At which order in the interaction does each density-matrix bound fail? Carbonyl fluoride (COF₂), (10e, 9o)

The model geometry is planar C2v, with these bond lengths in Å: each C–F 1.32; C–O 1.16. Angle: F1–C–F2 107°. H is the Coulomb Hamiltonian of 10 electrons in the 9 active orbitals of a ¹A₁ CASSCF/cc-pVDZ solution, with 11 inner orbitals (6 a₁, 1 a₂, 4 b₂) kept full. The orbitals listed are the canonical Hartree–Fock orbitals of this H. This finite model is defined by its integrals in double precision, and its lower bounds say nothing about the continuum.

Orbitals (C2v labels; main atomic weights):
1 (a₁): σ(C–F, C–O); F 2p 42%, C 2s 32%
2 (a₁): σ(C–O); O 2p 41%, C 2p 29%
3 (b₂): σ(C–F); F 2p 74%, C 2p 21%
4 (b₁): π(C–F); F 2p 71%, C 2p 21%
5 (b₁): mixed π; O 2p 64%, F 2p 20%
6 (b₁): π*(C–O); C 2p 60%, O 2p 29%
7 (a₁): σ*(C–F); C 2s 50%, F 2p 25%
8 (b₂): σ*(C–F); C 2p 51%, F 2p 18%, non-valence 18%
9 (a₁): σ*(C–O); C 2p 38%, O 2p 20%, O 2s 14%, non-valence 16%

The determinant Φ with occupations |222220000⟩ lies at −311.6313 hartree. E is H's lowest singlet eigenvalue, in millihartree (mEh) from there, and −E will be called the correlation energy. Now let F be Φ's Fock operator and H(λ) = F + λ(H − F), with integrals again in double precision. E(λ) is its lowest singlet eigenvalue minus ⟨Φ|H(λ)|Φ⟩. How do the lower bounds on E(λ)/λ² depend on λ?

Energy bounds are rounded outwards (lower ones down, upper ones up). The gaps and percentages that follow come from the printed numbers.

⟨H⟩ is linear in the one- and two-electron density matrices (the moments), so its minimum under conditions that every state obeys is a lower bound, here certified in interval arithmetic. The minimizing moments are called the optimum. With annihilators a, occupations n = a†a and their total N, ⟨B†B⟩ ≥ 0 for any linear combination B of monomials aa (D), a†a† (Q) or a†a (G). For aaa (T1) or a†aa (T2), the three-electron terms cancel in ⟨B†B + BB†⟩ ≥ 0. The moments are spin-invariant, and obey the sum rules ⟨X(N − 10)⟩ = ⟨XS_z⟩ = 0 for X = 1 or a†a.

The orbital energies are −1161, −956, −909, −803, −572, 311, 555, 854, 1143 mEh. As λ → 0, E/λ² tends to the MP2 energy. In it, moving electrons i,j → a,b gives −c(x² + y² − xy)/Δ, with the repulsion integrals x = (i,a|j,b) and y = (i,b|j,a), the rise Δ in orbital energies, and c = 1, 2 or 4 orderings of the indices. The largest terms are:
2,5 → 6,9: (2,6|5,9) = −14 and (2,9|5,6) = −109, so −4×(14² + 109² − 14×109)/2982 = −14.2
5,5 → 6,6: (5,6|5,6) = 155, so −155²/1766 = −13.6
1,3 → 7,8: (1,7|3,8) = −96 and (1,8|3,7) = −69, so −4×(96² + 69² − 96×69)/3479 = −8.5
2,3 → 7,8: (2,7|3,8) = 70 and (2,8|3,7) = 58, so −4×(70² + 58² − 70×58)/3274 = −5.1
3,3 → 7,7: (3,7|3,7) = 121, so −121²/2928 = −5.0
2,2 → 9,9: (2,9|2,9) = 142, so −142²/4198 = −4.8
3,3 → 8,8: (3,8|3,8) = 127, so −127²/3526 = −4.6
From unrounded integrals, all terms add up to −96.61 (uncertified).

Bounds on E/λ², from above by the numerically exact full-CI state Ψ, with each gap as a share of that correlation energy. Pauli caps each spin orbital at one electron, and – was not solved.
λ | weight of Φ | upper | D+Pauli | DQ | DG | DQG | DQG+T1 | DQG+T1+T2
1/32 | 0.99997 | −97.197 | −165338 (170006%) | −456 (369%) | −108.04 (11%) | −104.09 (7.1%) | −98.928 (1.8%) | –
1/16 | 0.99986 | −97.795 | −83437 (85218%) | −454 (364%) | −108.73 (11%) | −104.74 (7.1%) | −99.518 (1.8%) | –
1/8 | 0.9994 | −99.0236 | −42452 (42771%) | −451 (355%) | −110.15 (11%) | −106.09 (7.1%) | −100.740 (1.7%) | −99.0249 (0.0013%)
1/4 | 0.9976 | −101.6214 | −21900 (21451%) | −446 (339%) | −113.19 (11%) | −109.01 (7.3%) | −103.368 (1.7%) | −101.6280 (0.0065%)
1/2 | 0.9893 | −107.4656 | −11531 (10630%) | −440 (309%) | −120.22 (12%) | −115.78 (7.7%) | −109.50 (1.9%) | −107.5076 (0.039%)
1 | 0.943 | −122.730 | −6222 (4970%) | −462 (276%) | −139.38 (14%) | −134.34 (9.5%) | −126.44 (3.0%) | −123.057 (0.27%)
2 | 0.464 | −188.07 | −3479 (1750%) | −1212 (544%) | −220.5 (17%) | −210.5 (12%) | −200.29 (6.5%) | −191.26 (1.7%)
−1/2 | 0.9929 | −88.4753 | −20583 (23164%) | −519 (487%) | −98.79 (12%) | −95.34 (7.8%) | −90.72 (2.5%) | −88.4966 (0.024%)
−1 | 0.975 | −82.2225 | −11725 (14160%) | −1283 (1460%) | −93.68 (14%) | −90.54 (10%) | −85.48 (4.0%) | −82.3274 (0.13%)
seconds at λ = 1 | – | – | 0.2 | 0.2 | 0.3 | 0.4 | 1.0 | 6.6

If a gap in E goes as λᵖ, then doubling λ multiplies the gap in E/λ² by 2ᵖ⁻².
conditions | λ | p
D+Pauli | 1/32 to 1/16 | 2 + log₂(83339.205/165240.803) = 1.0
DQ | 1/32 to 1/16 | 2 + log₂(356.205/358.803) = 2.0
DG | 1/32 to 1/16 | 2 + log₂(10.935/10.843) = 2.0
DQG | 1/32 to 1/16 | 2 + log₂(6.945/6.893) = 2.0
DQG+T1 | 1/32 to 1/16 | 2 + log₂(1.723/1.731) = 2.0
DQG+T1+T2 | 1/4 to 1/2 | 2 + log₂(0.0420/0.0066) = 4.7
To judge by these couplings: D+Pauli fails already at first order; DQ, DG, DQG and DQG+T1 get the second-order (MP2) term wrong; DQG+T1+T2 has an error that falls much faster than λ².

An eigenvalue is the least value of a condition's mean square over B with coefficients of norm 1. These are uncertified, like the moments below (– if above −10⁻⁵).
λ | 1/8 | 1/4 | 1/2 | 1 | 2 | −1/2 | −1
G at the DQ optimum | −0.017 | −0.064 | −0.23 | −0.79 | −2.6 | −0.22 | −2.6
T1 at the DQG optimum | −0.00005 | −0.00019 | −0.00085 | −0.0048 | −0.041 | −0.00064 | −0.0021
T2 at the DQG optimum | −0.00007 | −0.00030 | −0.0014 | −0.0077 | −0.064 | −0.0010 | −0.0038

At λ = 1/4, the DQ optimum violates G, for example on orbitals 6 [π*(C–O)] and 9 [σ*(C–O)]. For B = a†₆↑a₉↑, B†B = (1−n₆↑)n₉↑ = n₉↑ − n₆↑n₉↑ has the rounded mean 0.000 in Ψ, but −0.002 in that optimum.

At λ = 1/4, the DQG optimum violates T1, for example on orbitals 1 [σ(C–F, C–O)], 3 [σ(C–F)] and 8 [σ*(C–F)]. Take B₁ = a₈↓a₃↑a₁↑ and B₂ = a₈↑a₃↑a₁↓ (braces are anticommutators).
rounded mean of | Ψ | DQG
{B₁†, B₁} = n₁↑n₃↑n₈↓ + (1−n₁↑)(1−n₃↑)(1−n₈↓) = 1 − n₁↑ − n₃↑ − n₈↓ + n₁↑n₃↑ + n₁↑n₈↓ + n₃↑n₈↓ | 0.00010 | 0.00000
{B₂†, B₂} = n₁↓n₃↑n₈↑ + (1−n₁↓)(1−n₃↑)(1−n₈↑) | 0.00010 | −0.00002
{B₁†, B₂} = [n₃↑ + (1−n₃↑)]a†₁↑a†₈↓a₈↑a₁↓ = a†₁↑a†₈↓a₈↑a₁↓ | 0.00002 | 0.00006
The last column's −0.00002 for B₂ is already impossible, and the cross term makes it worse. For B = B₁ − B₂, ⟨B†B + BB†⟩ = 0.00000 − 0.00002 − 2×0.00006 = −0.00014, against 0.00016 in Ψ.

At λ = 1/4, the DQG optimum violates T2, for example on orbitals 1 [σ(C–F, C–O)] and 7, 8 [σ*(C–F)]. Take B₁ = a†₁↓a₇↑a₁↑ and B₂ = a†₈↓a₈↑a₇↑.
rounded mean of | Ψ | DQG
{B₁†, B₁} = n₁↑(1−n₁↓)n₇↑ + (1−n₁↑)n₁↓(1−n₇↑) = n₁↓ − n₁↑n₁↓ + n₁↑n₇↑ − n₁↓n₇↑ | 0.000169 | 0.000035
{B₂†, B₂} = n₇↑n₈↑(1−n₈↓) + (1−n₇↑)(1−n₈↑)n₈↓ | 0.000062 | 0.000018
{B₁†, B₂} = −[n₇↑ + (1−n₇↑)]a†₁↑a†₈↓a₈↑a₁↓ = −a†₁↑a†₈↓a₈↑a₁↓ | −0.000020 | −0.000055
In the last column the cross term's size exceeds the Cauchy–Schwarz limit √(0.000035×0.000018) = 0.000025. For B = B₁ + B₂, ⟨B†B + BB†⟩ = 0.000035 + 0.000018 − 2×0.000055 = −0.000057, against 0.000191 in Ψ.

At λ = 2, the DQ optimum violates G, for example on orbitals 3 [σ(C–F)] and 8 [σ*(C–F)]. Take B₁ = a†₈↑a₃↓ and B₂ = a†₃↑a₈↓.
rounded mean of | Ψ | DQ
B₁†B₁ = n₃↓(1−n₈↑) = n₃↓ − n₃↓n₈↑ | 0.850 | −0.137
B₂†B₂ = (1−n₃↑)n₈↓ = n₈↓ − n₃↑n₈↓ | 0.059 | −0.137
B₁†B₂ = a†₃↓a₈↑a†₃↑a₈↓ = −a†₃↑a†₃↓a₈↓a₈↑ | 0.149 | 0.614
The last column's −0.137 for B₁ is already impossible, and the cross term makes it worse. For B = B₁ − B₂, ⟨B†B⟩ = −0.137 − 0.137 − 2×0.614 = −1.502, against 0.611 in Ψ.

At λ = −1, the DG optimum violates Q, for example on orbitals 2 [σ(C–O)], 3 [σ(C–F)] and 9 [σ*(C–O)]. Take B₁ = a†₉↑a†₉↓, B₂ = a†₃↑a†₃↓ and B₃ = a†₂↑a†₂↓.
rounded mean of | Ψ | DG
B₁†B₁ = (1−n₉↑)(1−n₉↓) = 1 − n₉↑ − n₉↓ + n₉↑n₉↓ | 0.9915 | 0.9911
B₂†B₂ = (1−n₃↑)(1−n₃↓) = 1 − n₃↑ − n₃↓ + n₃↑n₃↓ | 0.0020 | 0.0023
B₃†B₃ = (1−n₂↑)(1−n₂↓) = 1 − n₂↑ − n₂↓ + n₂↑n₂↓ | 0.0014 | 0.0012
B₁†B₂ = a₉↓a₉↑a†₃↑a†₃↓ = a†₃↑a†₃↓a₉↓a₉↑ | 0.0038 | 0.0157
B₁†B₃ = a₉↓a₉↑a†₂↑a†₂↓ = a†₂↑a†₂↓a₉↓a₉↑ | 0.0303 | 0.0389
B₂†B₃ = a₃↓a₃↑a†₂↑a†₂↓ = a†₂↑a†₂↓a₃↓a₃↑ | 0.0009 | −0.0013
For B = B₁ − 8B₂ − 14B₃, the last column gives ⟨B†B⟩ = 0.9911 + 64×0.0023 + 196×0.0012 − 16×0.0157 − 28×0.0389 − 224×0.0013 = −0.2581, against 0.6863 in Ψ.

The DQ gap is 20 times the DG gap with repulsion (λ = 1), and 105 times it with attraction (λ = −1).